Raising a 2-RDM bound without knowing the answer: 9 electrons in 7 orbitals of SiC⁻ at 3.20 Å

SiC⁻, with its nuclei 3.20 Å apart along z. We keep 9 electrons in 7 atom-centred combinations of ROHF/cc-pVDZ orbitals of the doublet, and freeze the other 12. They are 1 = s(C), 2 = s(Si), 3 = px(Si), 4 = px(C), 5 = py(Si), 6 = py(C), 7 = pz(C).

H = Σ h_pq E_pq + ½ Σ (pq|rs)(E_pq E_rs − δ_qr E_ps), where E_pq = a_p†a_q + b_p†b_q, and a and b annihilate up and down electrons. Our bounds are for this finite model, defined by these rounded integrals, with h_pq = h_qp, (pq|rs) = (qp|rs) = (rs|pq) and all others zero. All energies are in millihartree.
h11 = −2924, h22 = −2230, h33 = −1849, h44 = −2542, h55 = −1849, h66 = −2542, h77 = −2590, h12 = −7, h17 = 109, h27 = 30, h34 = 58, h56 = 58
(11|11) = 569, (11|22) = 159, (11|33) = 161, (11|44) = 544, (11|55) = 161, (11|66) = 544, (11|77) = 543, (22|22) = 404, (22|33) = 348, (22|44) = 159, (22|55) = 348, (22|66) = 159, (22|77) = 170, (33|33) = 336, (33|44) = 162, (33|55) = 299, (33|66) = 160, (33|77) = 170, (44|44) = 560, (44|55) = 160, (44|66) = 504, (44|77) = 503, (55|55) = 336, (55|66) = 162, (55|77) = 170, (66|66) = 560, (66|77) = 503, (77|77) = 558
(13|13) = 1, (14|14) = 112, (15|15) = 1, (16|16) = 112, (17|17) = 112, (23|23) = 74, (25|25) = 74, (27|27) = 2, (34|34) = 2, (35|35) = 19, (37|37) = 1, (46|46) = 28, (47|47) = 28, (56|56) = 2, (57|57) = 1, (67|67) = 28
(11|17) = 7, (11|27) = 2, (11|34) = −17, (11|56) = −17, (22|12) = −3, (22|17) = −24, (22|34) = −9, (22|56) = −9, (33|12) = −2, (33|17) = −22, (33|27) = −1, (33|34) = −7, (33|56) = −6, (44|17) = −1, (44|27) = 1, (44|34) = −18, (44|56) = −15, (55|12) = −2, (55|17) = −22, (55|27) = −1, (55|34) = −6, (55|56) = −7, (66|17) = −1, (66|27) = 1, (66|34) = −15, (66|56) = −18, (77|12) = 1, (77|17) = −3, (77|27) = 1, (77|34) = −15, (77|56) = −15
(12|17) = 2, (12|27) = −1, (13|14) = −4, (13|47) = −1, (14|23) = 6, (14|24) = −1, (14|37) = −3, (14|47) = −2, (15|16) = −4, (15|67) = −1, (16|25) = 6, (16|26) = −1, (16|57) = −3, (16|67) = −2, (17|27) = 3, (17|34) = −2, (17|56) = −2, (23|24) = −4, (23|47) = −3, (24|47) = 1, (25|26) = −4, (25|67) = −3, (26|67) = 1, (27|34) = −1, (27|56) = −1, (34|56) = 2, (35|46) = 1, (36|46) = −1, (45|46) = −1

We want a good lower bound on the energy E of the lowest doublet, and will compare with a trial state only at the end. The variational 2-RDM (two-electron reduced density matrix) lower bound, or bootstrap, is a semidefinite program. Its unknowns are the one- and two-body moments (expectation values), and it minimizes ⟨H⟩ under conditions that the true state meets. The moments that it finds, the minimizer, need not be those of any state. They can be taken real, and averaged over spin rotations and the changes of orbitals' signs that leave H unchanged. For an open shell, averaging over rotations makes the program smaller but the bound weaker. We start with the sum rules ⟨N⟩ = 9, ⟨E_pq N⟩ = 9⟨E_pq⟩ and ⟨S²⟩ = ¾, and with ⟨O†O⟩ ≥ 0 for every O that removes two electrons (the P condition), adds two (Q) or moves one (G). At each step we try further conditions, going on to larger ones, up to a limit, if none gains much. We shortlist them by their results, and from that list keep the cheapest that gains at least three quarters as much as the best.

For orbital 1, say, α1 = a1†a1, β1 = b1†b1, α1′ = 1 − α1, n1 = E11, m1 = 2 − n1, q1 = n1 − 1, S1 is its spin, and z1 and s1 project on zero and single occupation. Numbers are computed in floating point unless they are called proved. Proved bounds are rounded outwards. Unproved energies and gains can be off by 1 in their last digit, as we round them so that they add up. Working uses the printed numbers, an expectation value given without working uses the unrounded moments, and a 0 may be a small number rounded.

Step 1. P, Q and G give −11678.930. We show a few of the moments, rounded, in units of 10⁻⁴.
moment | meaning | minimizer
q3 | excess electrons in px(Si) | 2344
q5 | excess electrons in py(Si) | 2344
q4 | excess electrons in px(C) | −2081
q3q4 | excess electrons in px(Si) times excess electrons in px(C) | −2276
q5q6 | excess electrons in py(Si) times excess electrons in py(C) | −2276
q3q5 | excess electrons in px(Si) times excess electrons in py(Si) | −941
S3·S4 | spin correlation of px(Si) and px(C) | −4670
S5·S6 | spin correlation of py(Si) and py(C) | −4670
S3·S7 | spin correlation of px(Si) and pz(C) | −2383
E34E65 | electrons from px(C) to px(Si) and from py(Si) to py(C) | 7269
E43 | an electron from px(Si) to px(C) | 4517
E65 | an electron from py(Si) to py(C) | 4517

Erdahl's T1 condition is ⟨O†O + OO†⟩ ≥ 0 for any sum O of products of three annihilators. The three-body terms cancel. T2 is like T1, but for products of a creator followed by two annihilators. The negative eigenvalues of the whole T1 matrix, over spin orbitals, add up to −4246 in those units, with most weight on products of the orbitals 347 (14%), 567 (14%), 146 (6%) and 367 (6%). Those of T2 add up to −23103, led by 3†34 (4%), 5†56 (4%), 4†47 (3%) and 6†67 (3%).

To find the numbered tests, we scan thousands of simple inequalities at the minimizer, and pick a few that it breaks, favouring short ones with a large estimated gain.

(1) X = q3 + q5, the electrons in px(Si) and py(Si) less 2, takes integer values, so X² ≥ X.
⟨X⟩ = ⟨q3 + q5⟩ = 2344 + 2344 = 4688
⟨X²⟩ = ⟨2 − s3 − s5 + 2 q3q5⟩ = 20000 − 7517 − 7517 + 2(−941) = 3084
⟨½X(X − 1)⟩ = ½(3084) − ½(4688) = −802, which is impossible.

(2) An odd number of electrons in px(Si) and px(C) leaves a net spin. With Y = q3 − q4 + 2 q5 − 1 and T = S3 + S4, Y + 2Tz is odd, so its square is at least 1, and averaging over rotations gives 3Y² + 4T² ≥ 3.
⟨Y²⟩ = ⟨7 − 2 q3 + 2 q4 − 4 q5 − s3 − s4 − 4 s5 − 2 q3q4 + 4 q3q5 − 4 q4q5⟩ = 70000 − 2(2344) + 2(−2081) − 4(2344) − 7517 − 7700 − 4(7517) − 2(−2276) + 4(−941) − 4(924) = 3581
⟨T²⟩ = ⟨¾ s3 + ¾ s4 + 2 S3·S4⟩ = ¾(7517) + ¾(7700) + 2(−4670) ≈ 2073
⟨3Y² + 4T² − 3⟩ = 3(3581) + 4(2073) − 30000 = −10965, which is impossible.

T2′ extends T2 by letting each of its two squares add its own single annihilators, on any of the same orbitals, to O. Braces limit O to some orbitals. Three sets in braces give the orbitals for each of O's three factors. Doublet or quartet limits O to that spin. We can ask that a few orbitals have a positive reduced density matrix, with only the electron numbers and spins that the other orbitals can complete. Its higher moments are new unknowns, shared with any other condition on those orbitals.
A condition's cost is its number of Lagrange multipliers: one for an equation or inequality, and r(r + 1)/2 for each spin block with r rows, which makes 3724 for P, Q and G. Its least eigenvalue is that of its matrix at the current minimizer, in the moments' units, with a row for each distinct product of operators. Its gain is the rise in the bound when we add it and solve again. A density matrix has a row for each allowed state. Higher moments are chosen to make the least eigenvalue as large as possible, even where kept conditions share them.
To search for good orbitals for a type of condition, we estimate the gains of many choices, solve with up to three of the most promising, and list the best. Other candidates may just take the orbitals of a numbered test. In all we solve with 17 conditions, and list 7.
condition | cost | least eigenvalue | gain
(1) for every choice of orbitals | 21 | – | 14.640
quartet T2 on {1,3,5} | 45 | −31 | 0.133
density matrix of {1,4,7} | 104 | −12 | 1.991
T1 on {1}{3,4,7}{5,6,7} | 189 | −138 | 1.028
(2) for every choice of orbitals | 210 | – | 1.622
T1 on {1,5,6,7} | 220 | −334 | 0.829
T2′ on {3,4,5}†{5,6}{3,5,6} | 573 | −127 | 2.508
We keep (1) for every choice of orbitals, and the bound rises to −11664.290.

Step 2. The unit is now 10⁻³. From here on we mostly pick moments that have changed a lot, or that a test below depends on.
moment | meaning | last minimizer | minimizer
m2 | holes in s(Si) | 4 | 34
m2q3 | holes in s(Si) times excess electrons in px(Si) | 2 | 33
S1·S7 | spin correlation of s(C) and pz(C) | 10 | 12
S2·S7 | spin correlation of s(Si) and pz(C) | 0 | −18
E43 | an electron from px(Si) to px(C) | 452 | 604

The negative eigenvalues of T1 add up to −347, led by 347 (10%), 567 (10%), 146 (8%) and 344 (5%). Those of T2 add up to −1939, led by 3†34 (3%), 5†56 (3%), 1†17 (2%) and 4†47 (2%).

(3) X = q3 + q5 − m2, the electrons in s(Si), px(Si) and py(Si) less 4, takes integer values, so X² ≥ X.
⟨X⟩ = ⟨q3 + q5 − m2⟩ = 238 + 238 − 34 = 442
⟨X²⟩ = ⟨2 + m2 + 2 z2 − s3 − s5 − 2 m2q3 − 2 m2q5 + 2 q3q5⟩ = 2000 + 34 + 2(4) − 723 − 723 − 2(33) − 2(33) + 2(−39) = 386
⟨½X(X − 1)⟩ = ½(386) − ½(442) = −28, which is impossible.

(4) The spin of pz(C) can couple to s(C) only while that holds one electron, and S1·S7 is −¾ in a singlet and ¼ in a triplet. So S1·S7 ≤ ¼ s1.
⟨¼ s1 − S1·S7⟩ = ¼(2) − 12 = −11.5, which is impossible.

We solve with 34 conditions, and list 12. From a long list like this one we also drop some at random, but never the best of all.
condition | cost | least eigenvalue | gain
(3) alone | 1 | – | 1.990
T2 on {1}†{1}{4,7} | 13 | −14 | 2.056
density matrix of {1,7} | 15 | −5.6 | 1.777
(3) for every choice of orbitals | 35 | – | 1.990
(4) for every choice of orbitals | 42 | – | 2.887
T2′ on {3,4,5}†{5,6}{3,5,6} | 573 | −12 | 0.245
density matrix of {1,4,6,7} | 847 | −0.46 | 5.857
T2′ on {2,5,6,7}†{3,4}{3,7} | 898 | −22 | 0.504
T1 on {1,3,4,5,6,7} | 2695 | −19 | 2.356
T2′ on {1,4,6,7} | 2928 | −16 | 3.175
T2 on {4,5,6,7}†{3,4,5,6}{3,4,5,6,7} | 5476 | −22 | 1.133
quartet T2 on {1,3,5,6,7}†{1,3,4,5,6,7}{2,3,4,5,6,7} | 5565 | −19 | 1.664
The last addition has cut the gain of T2′ on {3,4,5}†{5,6}{3,5,6} from 2.508 to 0.245. We keep the density matrix of {1,4,6,7}, and the bound rises to −11658.433.

Step 3.
moment | meaning | last minimizer | minimizer
S2·S7 | spin correlation of s(Si) and pz(C) | −18 | −1
S3·S4 | spin correlation of px(Si) and px(C) | −452 | −488
S3·S7 | spin correlation of px(Si) and pz(C) | −239 | −207
E43 | an electron from px(Si) to px(C) | 604 | 668
E63E54 | electrons from px(Si) to py(C) and from px(C) to py(Si) | −23 | 32

The negative eigenvalues of T1 add up to −285, led by 347 (16%), 567 (16%), 367 (7%) and 457 (7%). Those of T2 add up to −1455, led by 4†47 (4%), 6†67 (4%), 3†34 (3%) and 5†56 (3%).

(5) This tests the spins and occupations of px(Si), px(C) and pz(C) with the T2 operators u = E74a3, v = E76a5, w = E73a4 and x = E75a6, writing (u,v) for ⟨u†v + vu†⟩.
(u,u) = ⟨½ + ½ q3q4 − ½ q3q7 − ½ q4q7 − 2 S4·S7⟩ = 500 + ½(−236) − ½(1) − ½(−1) − 2(176) = 30
(v,v) = ⟨½ + ½ q5q6 − ½ q5q7 − ½ q6q7 − 2 S6·S7⟩ = 500 + ½(−236) − ½(1) − ½(−1) − 2(176) = 30
(w,w) = ⟨½ + ½ q3q4 − ½ q3q7 − ½ q4q7 − 2 S3·S7⟩ = 500 + ½(−236) − ½(1) − ½(−1) − 2(−207) = 796
(x,x) = ⟨½ + ½ q5q6 − ½ q5q7 − ½ q6q7 − 2 S5·S7⟩ = 500 + ½(−236) − ½(1) − ½(−1) − 2(−207) = 796
(u,v) = ⟨½ E53E64⟩ = ½(4) = 2
(u,w) = ⟨−¼ − ¼ q3q4 + ¼ q3q7 + ¼ q4q7 − S3·S4 + S3·S7 + S4·S7⟩ = −250 − ¼(−236) + ¼(1) + ¼(−1) − (−488) + (−207) + 176 = 266
(u,x) = ⟨½ E63E54⟩ = ½(32) = 16
(v,w) = ⟨½ E63E54⟩ = ½(32) = 16
(v,x) = ⟨−¼ − ¼ q5q6 + ¼ q5q7 + ¼ q6q7 − S5·S6 + S5·S7 + S6·S7⟩ = −250 − ¼(−236) + ¼(1) + ¼(−1) − (−488) + (−207) + 176 = 266
(w,x) = ⟨½ E53E64⟩ = ½(4) = 2
For O = 4u + 4v − w − x, (O,O) = 16(30) + 16(30) + 796 + 796 + 32(2) − 8(266) − 8(16) − 8(16) − 8(266) + 2(2) = −1892, which is impossible.

(6) W = 3 S3·S4 − 5 S4·S7 vanishes unless px(C) has an unpaired electron. If only orbital 3 has one too, W ≥ −9/4, and if only 7 has, W ≥ −5/4. If both have, W is −½ in the quartet and −3 or 4 in the doublets. So W ≥ −3 s4.
⟨3 s4 + 3 S3·S4 − 5 S4·S7⟩ = 3(760) + 3(−488) − 5(176) = −64, which is impossible.

We solve with 10 conditions, and list 9.
condition | cost | least eigenvalue | gain
(5) alone | 1 | – | 0.635
(5) with any coefficients | 10 | −60 | 0.685
density matrix of {3,4,7} | 104 | −2.7 | 0.554
(6) for every choice of orbitals | 210 | – | 0.130
density matrices of {3,4,5,6} and {3,5,6,7} | 1694 | −0.89 | 8.266
T1 on {1,3,4,6}{1,4,5,6}{3,4,5,6,7} | 2226 | −26 | 2.279
T2′ on {3,4,5,6}†{3,4,5,7}{3,4,6,7} | 6073 | −50 | 2.332
all of T1 | 6958 | −28 | 2.736
T2′ on {3,4,5,6}†{3,4,5,7}{1,3,4,6,7} | 10912 | −51 | 2.642
We keep the density matrices of {3,4,5,6} and {3,5,6,7}, and the bound rises to −11650.167.

Step 4.
moment | meaning | last minimizer | minimizer
S4·S7 | spin correlation of px(C) and pz(C) | 176 | 182
S5·S6 | spin correlation of py(Si) and py(C) | −488 | −424
S5·S7 | spin correlation of py(Si) and pz(C) | −207 | −253
E43 | an electron from px(Si) to px(C) | 668 | 616
E72 | an electron from s(Si) to pz(C) | −60 | −86

The negative eigenvalues of T1 add up to −190, led by 347 (17%), 457 (9%), 147 (6%) and 146 (6%). Those of T2 add up to −727, led by 4†47 (5%), 1†17 (5%), 1†16 (4%) and 1†15 (4%).

(7) This tests the amplitude for moving an electron from px(Si) to px(C) with the T2 operators u = a7†a3a4, v = b7†a3b4, w = b7†a3b3 and x = b7†a4b4.
(u,u) = ⟨α3α4α7′ + α3′α4′α7⟩ = ⟨¼ + ¼ q3q4 − ¼ q3q7 − ¼ q4q7 + ⅓ S3·S4 − ⅓ S3·S7 − ⅓ S4·S7⟩ = 65
(v,v) = ⟨α3β4β7′ + α3′β4′β7⟩ = ⟨¼ + ¼ q3q4 − ¼ q3q7 − ¼ q4q7 − ⅓ S3·S4 + ⅓ S3·S7 − ⅓ S4·S7⟩ = 196
(w,w) = ⟨α3β3β7′ + α3′β3′β7⟩ = ⟨½ − ½ s3 − ½ q3q7⟩ = 130
(x,x) = ⟨α4β4β7′ + α4′β4′β7⟩ = ⟨½ − ½ s4 − ½ q4q7⟩ = 131
(u,v) = ⟨a4†b7†b4a7⟩ = ⟨−⅔ S4·S7⟩ = −122
(u,w) = ⟨a4†b7†b3a7⟩ = ⟨⅙ E43 + ⅙ E43q7 + ⅓ E73E47⟩ = −45
(u,x) = ⟨−a7†b4†b7a3⟩ = ⟨−⅙ E43 − ⅙ E43q7 − ⅓ E73E47⟩ = 45
(v,w) = ⟨b4†b3α3 − b4†b3β7⟩ = ⟨⅓ E43 − ½ E43m3 − ⅙ E43q7 + ⅙ E73E47⟩ = 56
(v,x) = ⟨a4†a3β4 − a4†a3β7⟩ = ⟨−⅓ E43 + ½ E43n4 − ⅓ E43q7 − ⅙ E73E47⟩ = −50
(w,x) = ⟨a4†b4†b3a3⟩ = ⟨½ E43²⟩ = 42
For O = 6u + 3v + w − x, (O,O) = 36(65) + 9(196) + 130 + 131 + 36(−122) + 12(−45) − 12(45) + 6(56) − 6(−50) − 2(42) = −555, which is impossible.

We solve with 7 conditions, and list 5.
condition | cost | least eigenvalue | gain
(7) alone | 1 | – | 0.104
density matrix of {3,4,6,7} | 847 | −0.70 | 1.329
T2′ on {1,3,4,5,6,7}†{3,4}{1,3,6,7} | 6156 | −28 | 0.798
all of T1 | 6958 | −19 | 1.527
T2 on {1,3,4,5,6,7}†{1,4,7}{2,3,4,5,6,7} | 22623 | −30 | 1.430
We keep the density matrix of {3,4,6,7}, and the bound rises to −11648.838.

We stop here, as the conditions' gains have become small next to their total so far.

How much is still missing? The bound has risen by 30.092, while the sum of T2's negative eigenvalues, in units of 10⁻³, has gone from −2310 to −643. But that sum can't see what T2 itself misses, so a small one doesn't mean a small gap. To know, we need an upper bound.
A configuration lists the number of electrons in each orbital. The upper bound comes from a trial state, here the lowest doublet eigenvector, at −11643.364. Its main configurations, with their weights rounded down, are 2211111 53.6%, 2211201 20.9%, 2220111 20.9%, 2202201 1.0%, 2220021 1.0%, 0222111 0.43%. So the gap was 35.566 and is now 5.474, with 85% of it closed.

These four additions cost 3409. Leaving out each addition in turn would lose 0.035, 7.605, 7.077 and 1.329. For comparison, P, Q and G would leave 31.581 with all of T1 at a cost of 6958, or 23.997 with all of T2′ at a cost of 74781.

For the member of the multiplet with Sz = S, which S₊ annihilates, instead of the average over rotations, P, Q and G alone would cost 10675 and leave an energy gap of 31.582.

For the conditions that we kept, the Lagrange multipliers write H as a constant plus terms with nonnegative expectation values (a sum-of-squares certificate, too long to print). Rounding them and the trial state, checking in exact arithmetic and rounding the result outwards proves −11648.839 ≤ E ≤ −11643.364.
Evaluating the certificate in the trial state shows where the remaining gap is, rounded so as to add up: 0.438 in P, 1.085 in Q, 1.284 in G, 0.048 in (1) for every choice of orbitals, 1.543 in the density matrix of {1,4,6,7}, 0.579 in the density matrices of {3,4,5,6} and {3,5,6,7} and 0.497 in the density matrix of {3,4,6,7}.